The third Pᵉ level of three bosons on a centre of charge 10, by projecting the repulsion

Three identical spinless bosons of unit mass and charge −1 move around a fixed charge Z = 10. In the continuum and in atomic units, H = Σᵢ(pᵢ²/2 − 10/rᵢ) + Σᵢ<ⱼ 1/rᵢⱼ. The sector Pᵉ has L = 1 and even parity, with multiplets at E₁ ≤ E₂ ≤ …. Enclose E₃.

Bounds and ranges are rounded outwards (lower ends down, upper ends up), with the blocks' levels rounded down. The shares kept and each step's gap come from the printed numbers.

Without repulsion the orbitals lie at −50/n², and Pᵉ begins with 1s2p3p at −68.056; 1s2p4p at −65.625; 1s2p5p at −64.5; 1s2p6p at −63.889. So E₃ ≥ −64.5. As Z → ∞ the third level becomes 1s2p5p. The hydrogenic Slater integrals of 1s2p5p, in units of Z, are F⁰ = 59/243, G¹ = 112/2187 for 1s2p; F⁰ = 0.03949, G¹ = 0.002787 for 1s5p; F⁰ = 0.03648, F² = 0.004795, G⁰ = 0.001446, G² = 0.001906 for 2p5p.

For a projector P on pair functions, Cauchy–Schwarz gives 1/r₁₂ ≥ P(P r₁₂ P)⁻¹P (Bazley). With a single function this replaces ⟨1/r₁₂⟩ by 1/⟨r₁₂⟩. At Z = 10 the three pairs of 1s2p5p Pᵉ are:
pair | number | ⟨1/r₁₂⟩ | ⟨r₁₂⟩ | share kept
1s2p P° | 1 | F⁰ + G¹/3 = 2.599 | 0.5108 | 75%
1s5p P° | 1 | F⁰ + G¹/3 = 0.4042 | 3.653 | 68%
2p5p Pᵉ | 1 | F⁰ − F²/5 − G⁰ + G²/5 = 0.3446 | 3.695 | 79%
Summed over pairs, that keeps 2.50 of a repulsion of 3.35.

Let P cover all pairs from 1s, 2p–5p, so that a boson outside this set feels no repulsion. Lower all omitted orbitals of each l to the first of them, written for instance ≥6p (Fox). This comparison Hamiltonian splits into blocks. The inner block, with all three in the set, has six states, starting at −64.346, −62.586 and −61.785. The others have infinitely degenerate levels. Here are the lowest few, one for each symmetry of the core, which is named by its largest component:
1s2p P° + ≥6p: −60.420 − 50/36 ≥ −61.809
1s + ≥3d, ≥3d: −50.000 − 50/9 − 50/9 ≥ −61.112
The first undercuts −61.785, so E₃ ≥ −61.809.

Next we add hydrogenic shells or compact orbitals r^(l+j) exp(−8r), j = 0, 1, …, whose one-boson levels are also replaced by lower bounds. Compact (1,1) means one s and one p in all. At each step E₃ lies above the lesser of the two block columns, and below full CI in the same orbitals, all verified in interval arithmetic. Gaps are relative to 3.127, the best CI energy's rise above −64.5, and times leave out the integrals and the other moves.
step | added | states | inner block's third level | lowest other block | CI | gap | seconds | other moves tried, and their gaps
1 | 1s, 2p–5p | 6 | −61.785 | P° + ≥6p at −61.809 | −60.987 | 26% | 0.05 | –
2 | 6p | 10 | −61.782 | P° + ≥7p at −61.434 | −61.288 | 16% | 0.02 | compact (1,1): 17%
3 | compact (1,1) | 30 | −61.584 | P° + ≥7p at −61.246 | −61.334 | 8.0% | 0.02 | 7p: 15%
4 | compact (2,2,1) | 112 | −61.476 | P° + ≥7p at −61.152 | −61.355 | 3.9% | 0.04 | 7p: 7.5%
5 | compact (3,3,2,1) | 280 | −61.444 | P° + ≥7p at −61.130 | −61.362 | 2.6% | 0.1 | 7p: 3.5%; 3d: 3.8%
6 | compact (5,4,3,2) | 615 | −61.425 | P° + ≥7p at −61.116 | −61.367 | 1.9% | 0.1 | 7p: 2.4%; 3d: 2.6%
7 | compact (7,6,5,4,3) | 2271 | −61.406 | 1s + ≥3d, ≥3d at −61.112 | −61.372 | 1.1% | 0.3 | 7p: 1.7%; 3d: 1.8%
8 | 7p | 2538 | −61.405 | 1s + ≥3d, ≥3d at −61.112 | −61.373 | 1.0% | 0.3 | 3d: 1.1%
9 | 3d | 2925 | −61.404 | P° + ≥8p at −60.863 | −61.373 | 0.99% | 0.3 | 8p: 0.99%
Step 2 moves the limiting block's ≥6p to ≥7p, worth 50(1/36 − 1/49) = 0.368, and the bound, now set by the inner block, gains 0.027. Thus −61.404 ≤ E₃ ≤ −61.373, from step 9.

These diagnostics are uncertified, and use unrounded values. The last CI state's repulsion of 2.90 comes mainly from the pair symmetries below. The fourth column is the share that the projection misses in each step's own CI state. The last is how far the third inner level, whichever state that then is, falls if this symmetry's repulsion is dropped.
symmetry | pairs | repulsion | missed at steps 1–9 | fall
P° | 2.00 | 2.62 | 23%, 16%, 6.0%, 3.1%, 2.1%, 1.6%, 1.0%, 1.0%, 0.99% | 2.77
Pᵉ | 1.00 | 0.284 | 21%, 3.7%, 2.1%, 1.5%, 0.90%, 0.58%, 0.47%, 0.46%, 0.25% | 0.296
In all 0.027 is missed, 97% of it in P° pairs, against a last gap of 0.031. Traces aside, the CI state (in brackets, the inner block's) has 1.000 (1.000) s and 2.000 (2.000) p bosons, and in unscreened orbitals it includes 65% (66%) 1s2p5p, 25% (23%) 1s2p6p, 6.5% (6.4%) 1s2p4p and 0.98% (0.87%) 1s2p7p.

A core with L = 0 and even parity can't couple with a free boson to Pᵉ. The Pᵉ continuum starts at the lowest P° level of two bosons, which a separate calculation puts in [−60.056, −60.055]. So E₃ is bound by 1.317 to 1.349. Step 9's other eigenvalues put E₁ in [−63.862, −63.830] and E₂ in [−62.167, −62.136]. With the inner block's next level in place of its third, the lower bound on E₄ first clears −61.373 at step 3, with −61.246, and reaches −60.996 at step 9, which proves E₄ − E₃ ≥ 0.377.

Beyond first order, Δ = E₃ + (129/200)Z² − 0.33474Z lies in [−0.252, −0.220]. Projection and CI at other charges give:
Z = 6 (1s, 2p–7p, 3d–4d + 25 compact): E₃ in [−21.445, −21.432], Δ in [−0.234, −0.220]
Z = 18 (1s, 2p–8p + 25 compact): E₃ in [−203.242, −203.176], Δ in [−0.288, −0.221]